Casimir bounds for Mn₁₄ as a ring of 7 with a dangling site on each vertex

Sites 1…7 are Mn³⁺ (s = 2); sites 8…14 are Mn⁴⁺ (s = 3/2). H = Σ J Sᵢ·Sⱼ over 14 bonds (model values, cm⁻¹):
J = 20 on 1–8, 2–9, 3–10, 4–11, 5–12, 6–13, 7–14
J = −8 on 1–2, 1–7, 2–3, 3–4, 4–5, 5–6, 6–7
Bound E₀, the lowest of its 1.3×10⁹ energies, by splitting H into solvable pieces.

Bounds, including those in the coupled state's steps, are rounded outwards (lower ones down, upper ones up). Gaps, the slack and its shares come from the printed numbers.

If H is a sum of pieces, E₀ is at least the sum of their lowest eigenvalues. S(A) sums the spins on the sites A, so S(A)² = Σ s(s+1) + 2Σ Sᵢ·Sⱼ. Two such spins of sizes a and b, coupled to c (written a ⊗ b → c), have S(A)·S(B) = [c(c+1) − a(a+1) − b(b+1)]/2. Images are under the 14 symmetries generated by (2 7)(3 6)(4 5)(9 14)(10 13)(11 12) and (1 2 3 4 5 6 7)(8 9 10 11 12 13 14).

Minimizing each bond, E₀ ≥ −7×8×2×2 − 7×20×(3/2)×(2 + 1) = −854. Stars such as S₁·S(2,7,8) gain nothing.

Any state's mean energy bounds E₀ from above. A collinear state with 8…14 down satisfies every bond and gives −7×60 − 7×32 = −644. In a coupled state Sᵢ acts as gᵢS(A) (projection theorem), with g = 1 at first. Joining A to B adds the energy K times the product S(A)·S(B), where K = Σ J gᵢgⱼ over the bonds between them:
  S₆ with S₁₃, 2 ⊗ 3/2 → 1/2: product (0.75 − 6 − 3.75)/2 = −4.5, K = 20, energy −90; g scales by (6 − 4.5)/0.75 = 2 and −1.
  S(6,13) with S₇, 1/2 ⊗ 2 → 5/2: product (8.75 − 0.75 − 6)/2 = 1, K = −8×2 = −16, energy −16; g scales by (0.75 + 1)/8.75 = 1/5 and 4/5.
  S₅ with S₁₂, 2 ⊗ 3/2 → 1/2: product (0.75 − 6 − 3.75)/2 = −4.5, K = 20, energy −90; g scales by (6 − 4.5)/0.75 = 2 and −1.
  S(6,7,13) with S₁₄, 5/2 ⊗ 3/2 → 1: product (2 − 8.75 − 3.75)/2 = −5.25, K = 20×(4/5) = 16, energy −84; g scales by (8.75 − 5.25)/2 = 7/4 and −3/4.
  S₄ with S(5,12), 2 ⊗ 1/2 → 5/2: product (8.75 − 6 − 0.75)/2 = 1, K = −8×2 = −16, energy −16; g scales by (6 + 1)/8.75 = 4/5 and 1/5.
  S(4,5,12) with S₁₁, 5/2 ⊗ 3/2 → 1: product (2 − 8.75 − 3.75)/2 = −5.25, K = 20×(4/5) = 16, energy −84; g scales by (8.75 − 5.25)/2 = 7/4 and −3/4.
  S₃ with S(4,5,11,12), 2 ⊗ 1 → 3: product (12 − 6 − 2)/2 = 2, K = −8×(7/5) = −11.2, energy −22.4; g scales by (6 + 2)/12 = 2/3 and 1/3.
  S(3,4,5,11,12) with S₁₀, 3 ⊗ 3/2 → 3/2: product (3.75 − 12 − 3.75)/2 = −6, K = 20×(2/3) = 40/3, energy −80; g scales by (12 − 6)/3.75 = 8/5 and −3/5.
  S₂ with S(3,4,5,10,11,12), 2 ⊗ 3/2 → 7/2: product (15.75 − 6 − 3.75)/2 = 3, K = −8×(16/15) = −128/15, energy −25.6; g scales by (6 + 3)/15.75 = 4/7 and 3/7.
  S(2,3,4,5,10,11,12) with S₉, 7/2 ⊗ 3/2 → 2: product (6 − 15.75 − 3.75)/2 = −6.75, K = 20×(4/7) = 80/7, energy −540/7; g scales by (15.75 − 6.75)/6 = 3/2 and −1/2.
  S₁ with S(6,7,13,14), 2 ⊗ 1 → 3: product (12 − 6 − 2)/2 = 2, K = −8×(7/5) = −11.2, energy −22.4; g scales by (6 + 2)/12 = 2/3 and 1/3.
  S(1,6,7,13,14) with S₈, 3 ⊗ 3/2 → 3/2: product (3.75 − 12 − 3.75)/2 = −6, K = 20×(2/3) = 40/3, energy −80; g scales by (12 − 6)/3.75 = 8/5 and −3/5.
  S(1,6,7,8,13,14) with S(2,3,4,5,9,10,11,12), 3/2 ⊗ 2 → 7/2: product (15.75 − 3.75 − 6)/2 = 3, K = −8×(6/7)×(16/15) − 8×(6/25)×(28/75) < −8.031, energy < −24.09.
So E₀ ≤ −2×90 − 2×16 − 2×84 − 2×22.4 − 2×80 − 25.6 − 540/7 − 24.09 < −711.63, with S = 7/2.

method | certified E₀ | relative gap to −771.58
14 bonds | ≥ −854.00 | 11%
+ 28 stars | ≥ −854.00 | 11%
+ mixtures of S(A)², S(B)², S(A)·S(B) on pairs, ≤ 6 connected sites, stars or bicliques (<0.1 s) | ≥ −854.00 | 11%
SDP, ⟨O†O⟩ ≥ 0 for O linear in the spins (10 moments, <0.1 s) | ≥ −1000.08 | 30%
SDP, O quadratic (344 moments, 0.4 s) | ≥ −776.35 | 0.62%
collinear | ≤ −644.00 | 17%
coupled | ≤ −711.63 | 7.8%
matrix-product state (80 multiplets kept, S = 7/2, 2 s) | ≤ −771.58 | 0

Uncertified ⟨Sᵢ·Sⱼ⟩, averaged over images, in the matrix-product state (coupled state in brackets): 3.28 (2.26) on 1–2, −4.20 (−4.18) on 1–8. The last split's slack, −771.58 + 854 = 82.42, divides among its pieces by how far their means in that state (from unrounded correlations) exceed their minima:
piece | mean | minimum | share with images
20 S₁·S₈ | −84.0 | −90 | 51%
−8 S₁·S₂ | −26.25 | −32 | 49%